Kerr modes with hopping on two triangles that share a side

The a are boson annihilation operators, with no limit on the numbers n = a†a. Enclose the lowest eigenvalue E₀ of
  (a) H = 4a₁†a₁ + 6a₂†a₂ + 6a₃†a₃ + 4a₄†a₄ + a₁†²a₁² + 3a₂†²a₂² + 3a₃†²a₃² + a₄†²a₄² − (3a₂†a₁ + 3a₃†a₁ + 3a₁² + 3a₃†a₂ + 3a₄†a₂ + 3a₂² + 3a₄†a₃ + 3a₃² + 3a₄² + h.c.)
  (b) H = a₁†a₁ − 8a₂†a₂ − 8a₃†a₃ + a₄†a₄ + 2a₁†²a₁² + a₂†²a₂² + a₃†²a₃² + 2a₄†²a₄² − (2a₂†a₁ + 2a₃†a₁ + 3a₃†a₂ + 2a₄†a₂ + 6a₂² + 2a₄†a₃ + 6a₃² + h.c.)
  (c) H = a₁†a₁ + 4a₂†a₂ + 4a₃†a₃ + a₄†a₄ + a₁†²a₁² + 3a₂†²a₂² + 3a₃†²a₃² + a₄†²a₄² − (a₂†a₁ + a₃†a₁ + 3a₁² + 6a₃†a₂ + a₄†a₂ + 3a₂² + a₄†a₃ + 3a₃² + 3a₄² + h.c.)

Bounds are rounded outwards (lower ones down, upper ones up). Percentages come from the rounded numbers as printed.

(a) With |A|² = A†A, put each term that changes the n's into a square:
  (1/4)|3a₁ − 4a₂|² = (9/4)a₁†a₁ + 4a₂†a₂ − (3a₂†a₁ + h.c.)
  (1/4)|3a₁ − 4a₃|² = (9/4)a₁†a₁ + 4a₃†a₃ − (3a₃†a₁ + h.c.)
  3|a₂ − a₃|² = 3a₂†a₂ + 3a₃†a₃ − (3a₃†a₂ + h.c.)
  (1/4)|4a₂ − 3a₄|² = 4a₂†a₂ + (9/4)a₄†a₄ − (3a₄†a₂ + h.c.)
  (1/4)|4a₃ − 3a₄|² = 4a₃†a₃ + (9/4)a₄†a₄ − (3a₄†a₃ + h.c.)
  (1/10)|−10 + 3a₁²|² = 10 + (9/10)a₁†²a₁² − (3a₁² + h.c.)
  (3/28)|−7 + 4a₂²|² = 21/4 + (12/7)a₂†²a₂² − (3a₂² + h.c.)
  (3/28)|−7 + 4a₃²|² = 21/4 + (12/7)a₃†²a₃² − (3a₃² + h.c.)
  (1/10)|−10 + 3a₄²|² = 10 + (9/10)a₄†²a₄² − (3a₄² + h.c.)
Since a†²a² = n(n − 1), what is left is −61/2 and a function of each whole number n:
  (1/10)n₁(n₁ − 1) − (1/2)n₁ ≥ −9/10, at n₁ = 3
  (9/7)n₂(n₂ − 1) − 5n₂ ≥ −52/7, at n₂ = 2
  (9/7)n₃(n₃ − 1) − 5n₃ ≥ −52/7, at n₃ = 2
  (1/10)n₄(n₄ − 1) − (1/2)n₄ ≥ −9/10, at n₄ = 3
The squares are nonnegative, so adding all this gives E₀ ≥ −3301/70 ≥ −47.1572.

For an upper bound, take coherent states with α = (1.8, 1.4, 1.4, 1.8), which replace each a and a† by its α. Then ⟨H⟩ = 4·3.24 + 6·1.96 + 6·1.96 + 4·3.24 + 10.4976 + 3·3.8416 + 3·3.8416 + 10.4976 − 6·2.52 − 6·2.52 − 6·3.24 − 6·1.96 − 6·2.52 − 6·1.96 − 6·2.52 − 6·1.96 − 6·3.24 = −41.1552.

Hence −47.1572 ≤ E₀ ≤ −41.1552, a gap of 15% of the trial energy's depth below the vacuum (at 0).

(b) Take
  |2a₁ − a₂|² = 4a₁†a₁ + a₂†a₂ − (2a₂†a₁ + h.c.)
  |2a₁ − a₃|² = 4a₁†a₁ + a₃†a₃ − (2a₃†a₁ + h.c.)
  3|a₂ − a₃|² = 3a₂†a₂ + 3a₃†a₃ − (3a₃†a₂ + h.c.)
  |a₂ − 2a₄|² = a₂†a₂ + 4a₄†a₄ − (2a₄†a₂ + h.c.)
  (1/5)|2a₃ − 5a₄|² = (4/5)a₃†a₃ + 5a₄†a₄ − (2a₄†a₃ + h.c.)
  (1/2)|−12 + a₂²|² = 72 + (1/2)a₂†²a₂² − (6a₂² + h.c.)
  (1/2)|−12 + a₃²|² = 72 + (1/2)a₃†²a₃² − (6a₃² + h.c.)
What is left is −144 and
  2n₁(n₁ − 1) − 7n₁ ≥ −10, at n₁ = 2
  (1/2)n₂(n₂ − 1) − 13n₂ ≥ −91, at n₂ = 13
  (1/2)n₃(n₃ − 1) − (64/5)n₃ ≥ −442/5, at n₃ = 13
  2n₄(n₄ − 1) − 8n₄ ≥ −12, at n₄ = 2
So E₀ ≥ −1727/5 = −345.4.

For an upper bound, take coherent states with α = (1.5, 3.5, 3.5, 1.5). Then ⟨H⟩ = 2.25 − 8·12.25 − 8·12.25 + 2.25 + 2·5.0625 + 150.0625 + 150.0625 + 2·5.0625 − 4·5.25 − 4·5.25 − 6·12.25 − 4·5.25 − 12·12.25 − 4·5.25 − 12·12.25 = −322.625.

Hence −345.4 ≤ E₀ ≤ −322.625, a gap of 7.1% of the trial energy's depth below the vacuum (at 0).

(c) Take
  (1/12)|3a₁ − 4a₂|² = (3/4)a₁†a₁ + (4/3)a₂†a₂ − (a₂†a₁ + h.c.)
  (1/12)|3a₁ − 4a₃|² = (3/4)a₁†a₁ + (4/3)a₃†a₃ − (a₃†a₁ + h.c.)
  6|a₂ − a₃|² = 6a₂†a₂ + 6a₃†a₃ − (6a₃†a₂ + h.c.)
  (1/12)|4a₂ − 3a₄|² = (4/3)a₂†a₂ + (3/4)a₄†a₄ − (a₄†a₂ + h.c.)
  (1/12)|4a₃ − 3a₄|² = (4/3)a₃†a₃ + (3/4)a₄†a₄ − (a₄†a₃ + h.c.)
  (1/10)|−10 + 3a₁²|² = 10 + (9/10)a₁†²a₁² − (3a₁² + h.c.)
  (1/5)|−5 + 3a₂²|² = 5 + (9/5)a₂†²a₂² − (3a₂² + h.c.)
  (1/5)|−5 + 3a₃²|² = 5 + (9/5)a₃†²a₃² − (3a₃² + h.c.)
  (1/10)|−10 + 3a₄²|² = 10 + (9/10)a₄†²a₄² − (3a₄² + h.c.)
What is left is −30 and
  (1/10)n₁(n₁ − 1) − (1/2)n₁ ≥ −9/10, at n₁ = 3
  (6/5)n₂(n₂ − 1) − (14/3)n₂ ≥ −104/15, at n₂ = 2
  (6/5)n₃(n₃ − 1) − (14/3)n₃ ≥ −104/15, at n₃ = 2
  (1/10)n₄(n₄ − 1) − (1/2)n₄ ≥ −9/10, at n₄ = 3
So E₀ ≥ −137/3 ≥ −45.6667.

For an upper bound, take coherent states with α = (1.8, 1.4, 1.4, 1.8). Then ⟨H⟩ = 3.24 + 4·1.96 + 4·1.96 + 3.24 + 10.4976 + 3·3.8416 + 3·3.8416 + 10.4976 − 2·2.52 − 2·2.52 − 6·3.24 − 12·1.96 − 2·2.52 − 6·1.96 − 2·2.52 − 6·1.96 − 6·3.24 = −39.8752.

Hence −45.6667 ≤ E₀ ≤ −39.8752, a gap of 15% of the trial energy's depth below the vacuum (at 0).